Bounds on the lowest ²B₂ and ⁴B₂ levels of He₂H₂³⁺ (R × 5R/4 rectangle, R = 1.5 bohr)

Three electrons move in the continuum around fixed nuclei: He(1), He(2), H(1) and H(2) go round a rectangle, whose side He(1)–He(2) is R and whose side He(2)–H(1) is 5R/4, where R = 1.5. In atomic units Ĥ = h₁ + h₂ + h₃ + 1/r₁₂ + 1/r₁₃ + 1/r₂₃, with h = −∇²/2 − 2/r_He(1) − 2/r_He(2) − 1/r_H(1) − 1/r_H(2). Energies omit the nuclear repulsion, 1/1.5 + 4/1.5 + 2·2/1.875 + 2·2/2.401 ≈ 7.133. The point group is C2v, with He(1) at (0, −0.75, −0.63), He(2) at (0, 0.75, −0.63), H(1) at (0, 0.75, 1.25) and H(2) at (0, −0.75, 1.25). In each of the sectors ²B₂ (transforming like y) and ⁴B₂, the levels are E₀ ≤ E₁ ≤ …, with each multiplet counted once. Enclose E₀.

Bounds are rounded outwards (lower ones and ρ down, upper ones up). Percentage gaps come from the printed numbers.

The simplest bound unites the centres. With the hydrogen-like g_A = −∇²/2 − 6/r_A, h = (1/3)g_He(1) + (1/3)g_He(2) + (1/6)g_H(1) + (1/6)g_H(2), so dropping the repulsion and filling each g's shells gives at least −40.5 for doublets (1s² 2s) and −27 for quartets (1s 2s 2p). The states of h below −0.88 are counted by the eigenvalues above 1 of its Birman–Schwinger kernel. Expanding that in 2024 Sturmians, with a bound on the rest, shows that eigenvalue number 29 is at most 0.967, so there are only 28: 12×a₁ + 7×b₂ + 6×b₁ + 3×a₂. Gaussian orbitals |i⟩ approximate those, and 2×b₁ + 3×b₂ + 5×a₁ + a₂ more allow for correlation. Bounds on their residuals prove h ≥ Σ eᵢ|i⟩⟨i| − 0.88(1 − P), where P projects on all 39. These are the main ones used below, with their radius about the centre of charge, their mean inverse distance from each kind of centre (which shows where they sit) and their e:

orbital | √⟨r²⟩ | ⟨1/r_He(1)⟩ | ⟨1/r_H(1)⟩ | e
1a₁ | 1.11 | 1.36 | 0.51 | −4.637
1b₂ | 1.29 | 1.42 | 0.49 | −3.761
2a₁ | 1.53 | 0.62 | 1.00 | −3.121
1b₁ | 1.68 | 0.67 | 0.49 | −2.454
2b₂ | 1.9 | 0.56 | 0.89 | −2.268
3a₁ | 2.2 | 0.62 | 0.48 | −2.096
4a₁ | 2.1 | 0.62 | 0.49 | −1.935
5a₁ | 2.2 | 0.58 | 0.47 | −1.755
1a₂ | 2.3 | 0.53 | 0.42 | −1.688
3b₂ | 2.8 | 0.52 | 0.35 | −1.614

Without repulsion a configuration has its bare energy, the sum of its e. Bazley's projection restores part of the repulsion: by Cauchy–Schwarz, 1/r₁₂ is at least the operator that is (Q r₁₂ Q)⁻¹ on a set Q of orbital pairs and 0 elsewhere. One use of it is to split Ĥ into pairs, as half the sum of hᵢ + hⱼ + 2/rᵢⱼ. Each term is then above −7.175 (³B₂) as a triplet and −7.594 (¹A₁) as a singlet. That gives (3/4)(−7.175 − 7.594) ≥ −11.077 for doublets, which have on average 3/2 pairs of each kind, and (3/2)(−7.175) ≥ −10.763 for quartets, whose three pairs are all triplets. With the three projected repulsions kept together, a state with an electron outside P is only known to lie above the other two electrons' bound plus that electron's −0.88. That is a ceiling on the bounds, at −8.370 − 0.88 = −9.250 for doublets and −7.773 − 0.88 = −8.653 for quartets. With all pairs in Q, the sectors with the lowest bounds are:

sector | lowest configuration | bare | configurations | E₀ ≥
²B₂ | (1a₁)² 1b₂ | −4.637 − 4.637 − 3.761 = −13.035 | 5108 | −10.662
²A₁ | (1a₁)² 2a₁ | −4.637 − 4.637 − 3.121 = −12.395 | 5332 | −10.430
²B₁ | (1a₁)² 1b₁ | −4.637 − 4.637 − 2.454 = −11.728 | 4768 | −9.705
²A₂ | (1a₁)² 1a₂ | −4.637 − 4.637 − 1.688 = −10.962 | 4552 | ceiling
⁴B₂ | 1a₁ 1b₂ 2a₁ | −4.637 − 3.761 − 3.121 = −11.519 | 2364 | −9.874
⁴A₂ | 1a₁ 1b₂ 1b₁ | −4.637 − 3.761 − 2.454 = −10.852 | 2200 | −9.139
⁴A₁ | 1a₁ 1b₂ 2b₂ | −4.637 − 3.761 − 2.268 = −10.666 | 2343 | −9.126
⁴B₁ | 1a₁ 2a₁ 1b₁ | −4.637 − 3.121 − 2.454 = −10.212 | 2232 | −8.668

The next bare energies in ²B₂ are (1a₁)² 2b₂ at −11.542, 1a₁ 1b₂ 2a₁ at −11.519 and (1a₁)² 3b₂ at −10.888. The next bare energies in ⁴B₂ are 1a₁ 1b₂ 3a₁ at −10.494, 1a₁ 1b₂ 4a₁ at −10.333 and 1a₁ 1b₂ 5a₁ at −10.153. With Q limited to pairs of the lowest orbitals (52 s in all), the ceiling and the first two levels' bounds are:

orbitals | ²B₂ ceiling | E₀ ≥ | E₁ ≥ | ⁴B₂ ceiling | E₀ ≥ | E₁ ≥
2 | −9.329 | −10.943 | −10.837 | −8.701 | −10.943 | −10.028
3 | −9.320 | −10.834 | −10.709 | −8.700 | −9.978 | −9.917
4 | −9.317 | −10.830 | −10.706 | −8.700 | −9.978 | −9.917
6 | −9.305 | −10.809 | −10.040 | −8.694 | −9.955 | −9.750
9 | −9.296 | −10.782 | −10.031 | −8.683 | −9.937 | −9.331
13 | −9.291 | −10.765 | −9.860 | −8.679 | −9.923 | −9.035
28 | −9.283 | −10.744 | −9.843 | −8.673 | −9.910 | −8.935
33 | −9.271 | −10.718 | −9.824 | −8.664 | −9.896 | −8.917
39 | −9.250 | −10.662 | −9.798 | −8.653 | −9.874 | −8.896

For a normalized ψ of K symmetrized correlated Gaussians, λ = ⟨Ĥ⟩ is an upper bound and r = (Ĥ − λ)ψ is the residual. If λ < ρ ≤ E₁, then (Ĥ − E₀)(Ĥ − ρ) ≥ 0, which gives Temple's E₀ ≥ λ − ‖r‖²/(ρ − λ). Even with half its kinetic energy, h is certified to stay above −7.1. So with T the electrons' kinetic energy and any s > 0, Ĥ + c ≥ (T + s)/2 for c = 21.3 + s/2. Dividing the product by Ĥ + c discounts the residual's short wavelengths, and gives the weighted bound E₀ ≥ λ − μ(ρ + c)/(ρ − λ) for a certified μ ≥ 2⟨r|(T + s)⁻¹|r⟩. Both norms are rounded up far enough to cover the rounding of λ.

²B₂ has ρ = −9.798, s = 5 and c = 23.8:

K | λ | ‖r‖² | μ | Temple's bound | weighted bound | seconds
2 | −10.313 | 11.0 | 0.303 | −31.7 | −18.552 | 0.2
4 | −10.444 | 8.34 | 0.158 | −23.4 | −13.869 | 0.5
8 | −10.504 | 6.52 | 0.105 | −19.74 | −12.587 | 1.1
16 | −10.547 | 5.19 | 0.0456 | −17.48 | −11.400 | 2.8
32 | −10.566 | 3.05 | 0.0162 | −14.54 | −10.862 | 7.1
64 | −10.5735 | 1.72 | 0.00501 | −12.80 | −10.6640 | 30
128 | −10.5754 | 0.904 | 0.00152 | −11.74 | −10.6028 | 110

In the last row ρ − λ = 0.7774, so the weighted bound subtracts 0.00152·14.002/0.7774 ≤ 0.0274.

⁴B₂ has ρ = −8.896, s = 5 and c = 23.8:

K | λ | ‖r‖² | μ | Temple's bound | weighted bound | seconds
2 | −9.640 | 10.4 | 0.257 | −23.7 | −14.789 | 0.2
4 | −9.753 | 6.99 | 0.115 | −17.91 | −11.753 | 0.4
8 | −9.800 | 5.17 | 0.0635 | −15.52 | −10.847 | 1.1
16 | −9.834 | 3.28 | 0.0293 | −13.34 | −10.300 | 3.0
32 | −9.847 | 2.55 | 0.0109 | −12.53 | −10.018 | 8.4
64 | −9.8517 | 1.40 | 0.00310 | −11.32 | −9.9001 | 29
128 | −9.8529 | 0.860 | 0.000860 | −10.752 | −9.8663 | 100

In the last row ρ − λ = 0.9569, so the weighted bound subtracts 0.000860·14.904/0.9569 ≤ 0.0134.

Here are the lower bounds together. In brackets is each one's gap to the best upper bound, relative to the ionization energy (the ion's ground energy, from a separate trial function, less this level's upper bound: −8.334 + 10.575 = 2.241 for ²B₂) and the mean electron repulsion (1.587 for ⁴B₂).

method | ²B₂ | ⁴B₂
united centres | −40.5 (1335%) | −27 (1080%)
bare | −13.035 (110%) | −11.519 (105%)
pairs | −11.077 (22%) | −10.763 (57%)
Bazley, 39 orbitals | −10.662 (3.9%) | −9.874 (1.3%)
Temple | −11.74 (52%) | −10.752 (57%)
weighted | −10.6028 (1.2%) | −9.8663 (0.84%)
E₀ ∈ | [−10.6028, −10.5754] | [−9.8663, −9.8529]

⁴B₂ − ²B₂ is in [0.7091, 0.7499], and the first row whose bound on ⁴B₂ proves that order is "Bazley, 39 orbitals". Adding at least 7.132 for the centres puts ²B₂ above −3.471, at least 1.376 above separated ground-state He + He⁺ + H⁺ + H⁺ (at most −(2 − 5/16)² − 2 ≤ −4.847, by a screened 1s² trial function). Adding at least 7.132 for the centres puts ⁴B₂ above −2.735, at least 1.765 above separated ground-state He⁺ + He⁺ + H + H⁺ (−2 − 2 − 1/2 = −4.5). The lowest doublet is ²B₂, as the same methods give ²A₁ ≥ −10.430, ²B₁ ≥ −9.705 and at least −9.250 in every other sector. The lowest quartet is ⁴B₂, as the same methods give ⁴A₂ ≥ −9.139, ⁴A₁ ≥ −9.126 and ⁴B₁ ≥ −8.668. The last trial functions have these means, which are not bounds (Σ runs over the electrons or their pairs, and equivalent centres are averaged):

state | kinetic energy | r₁₂ | Σ1/rᵢⱼ | Σ1/r_He(1) | Σ1/r_H(1)
²B₂ | 5.278 | 1.70 | 2.219 | 3.719 | 1.599
⁴B₂ | 5.620 | 2.14 | 1.587 | 3.261 | 2.008